Lower bounds from smaller clusters, for a negative biexciton with hole mass 1 and electron mass 1.5

Five point charges move in continuous three-dimensional space, with H = Σ pᵢ²/2mᵢ + Σᵢ<ⱼ qᵢqⱼ/rᵢⱼ and ħ = 1. Particles 1 to 5 have charges −1, −1, −1, +1, +1 and masses 1.5, 1.5, 1.5, 1, 1. E is the bottom of the spectrum, at zero total momentum. No exclusion principle is imposed, as if identical particles were bosons or all had different internal states. Labels such as 14 name groups of particles. Bound E by splitting H.

Bounds are rounded outwards (lower ones down, upper ones up). Gaps, and percentages of them, come from the printed numbers.

If H is split into pieces, E is at least the sum of their ground energies. An attraction −g/r with kinetic energy νk²/2, where the momentum k is conjugate to the separation, has the ground energy −g²/(2ν). An isolated pair has ν = 1/mᵢ + 1/mⱼ:
attracting pairs | g | ν | energy alone
14, 15, 24, 25, 34, 35 | 1 | 5/3 | −0.3

Drop the repulsions (12, 13, 23, 45) and divide each particle's kinetic energy equally among its attractions. Rounded down, the pairs get ν₁₄ = ν₁₅ = ν₂₄ = ν₂₅ = ν₃₄ = ν₃₅ = 2/3, so E ≥ −½[6 × 1/(2/3)] = −4.5000. Tuning the shares was found to gain under 1%.

At zero total momentum p₁ can be eliminated, and any combination Σcₙpₙ with cⱼ − cᵢ = 1 (and c₁ = 0) is conjugate to the separation of i and j. A semidefinite program picks
k₁₄ = 0.566p₂ + 0.566p₃ + p₄ + 0.434p₅, ν₁₄ = 1.04
k₁₅ = 0.566p₂ + 0.566p₃ + 0.434p₄ + p₅, ν₁₅ = 1.04
k₂₄ = −0.566p₂ + 0.434p₄ − 0.131p₅, ν₂₄ = 1.04
k₂₅ = −0.566p₂ − 0.131p₄ + 0.434p₅, ν₂₅ = 1.04
k₃₄ = −0.566p₃ + 0.434p₄ − 0.131p₅, ν₃₄ = 1.04
k₃₅ = −0.566p₃ − 0.131p₄ + 0.434p₅, ν₃₅ = 1.04
To three decimals, Σνk² is 1.333p₂² + 1.333p₃² + 1.663p₄² + 1.663p₅² + 1.333p₂·p₃ + 1.332p₂·p₄ + 1.332p₂·p₅ + 1.332p₃·p₄ + 1.332p₃·p₅ + 1.332p₄·p₅, and twice the kinetic energy is 1.333p₂² + 1.333p₃² + 1.667p₄² + 1.667p₅² + 1.333p₂·p₃ + 1.333p₂·p₄ + 1.333p₂·p₅ + 1.333p₃·p₄ + 1.333p₃·p₅ + 1.333p₄·p₅. Unrounded, the latter minus the former is positive semidefinite. So E ≥ −½[6 × 1/1.04] ≥ −2.8847.

A triple can also keep part of a repulsion. Each takes a positive part of the kinetic form, which fixes its three ν (rounded here, with their shares of the isolated values; the rest of each is spent in triples that lack that pair). Its energy is at least inf (hφ)/φ for its Hamiltonian h and any φ > 0 (Barta). Here log φ is a polynomial of 255 terms in compactified distances, and Bernstein expansions verify the infimum. With optimized shares:
145 (and likewise 245, 345): potential −0.27/r₁₄ − 0.27/r₁₅ + (1/3)/r₄₅, with ν₁₄ = 0.4106 (25%), ν₁₅ = 0.4106 (25%), ν₄₅ < 0.0001. Its pair 14 alone would have −0.08877, and the triple is above −0.08938.
124 (and likewise 125, 134, 135, 234, 235): potential −0.365/r₁₄ − 0.365/r₂₄ + 0.5/r₁₂, with ν₁₄ = 0.5206 (31%), ν₂₄ = 0.5206 (31%), ν₁₂ < 0.0001. Its pair 14 alone would have −0.1280, and the triple is above −0.12823.
So E ≥ −3 × 0.08938 − 6 × 0.12823 ≥ −1.0376.

From above, 300 correlated Gaussians give E ≤ −0.6697, in ball arithmetic. Relative to that energy:
pieces | E ≥ | gap | seconds
pairs, equal shares | −4.5000 | 572% | –
pairs, mixed momenta | −2.8847 | 331% | 0.01
triples | −1.0376 | 55% | 35
Thus −1.0376 ≤ E ≤ −0.6697, from the row for triples. Triples close 83% of the gap that pairs leave.

The rest is uncertified. The triples' own trial energies add up to −1.0340, so up to about 0.98% of their gap comes from bounding them, and the rest from the splitting. With the repulsions dropped, the best triples would give about −2.80. In the Gaussian state the repulsion is 0.711 (12, 13, 23) and 0.280 (45), or 45% of the pairs' gap of 2.2150. Each triple's mean in that state exceeds its bound. The last column is the loss, relative to |E|, of the best splitting without that triple and its copies.
triple | mean | excess, over all copies | loss without it
145 (×3) | −0.05953 | 0.08955 | 30%
124 (×6) | −0.08186 | 0.27822 | 163%

The relaxations' optimal ⟨1/r⟩, beside the Gaussian state's:
pairs | coupling | pairs' optimum | triples' optimum | Gaussians
12, 13, 23 | +1 | dropped | under 0.002 | 0.237
14, 15, 24, 25, 34, 35 | −1 | 0.962 | 0.35 | 0.389
45 | +1 | dropped | 0.035 | 0.280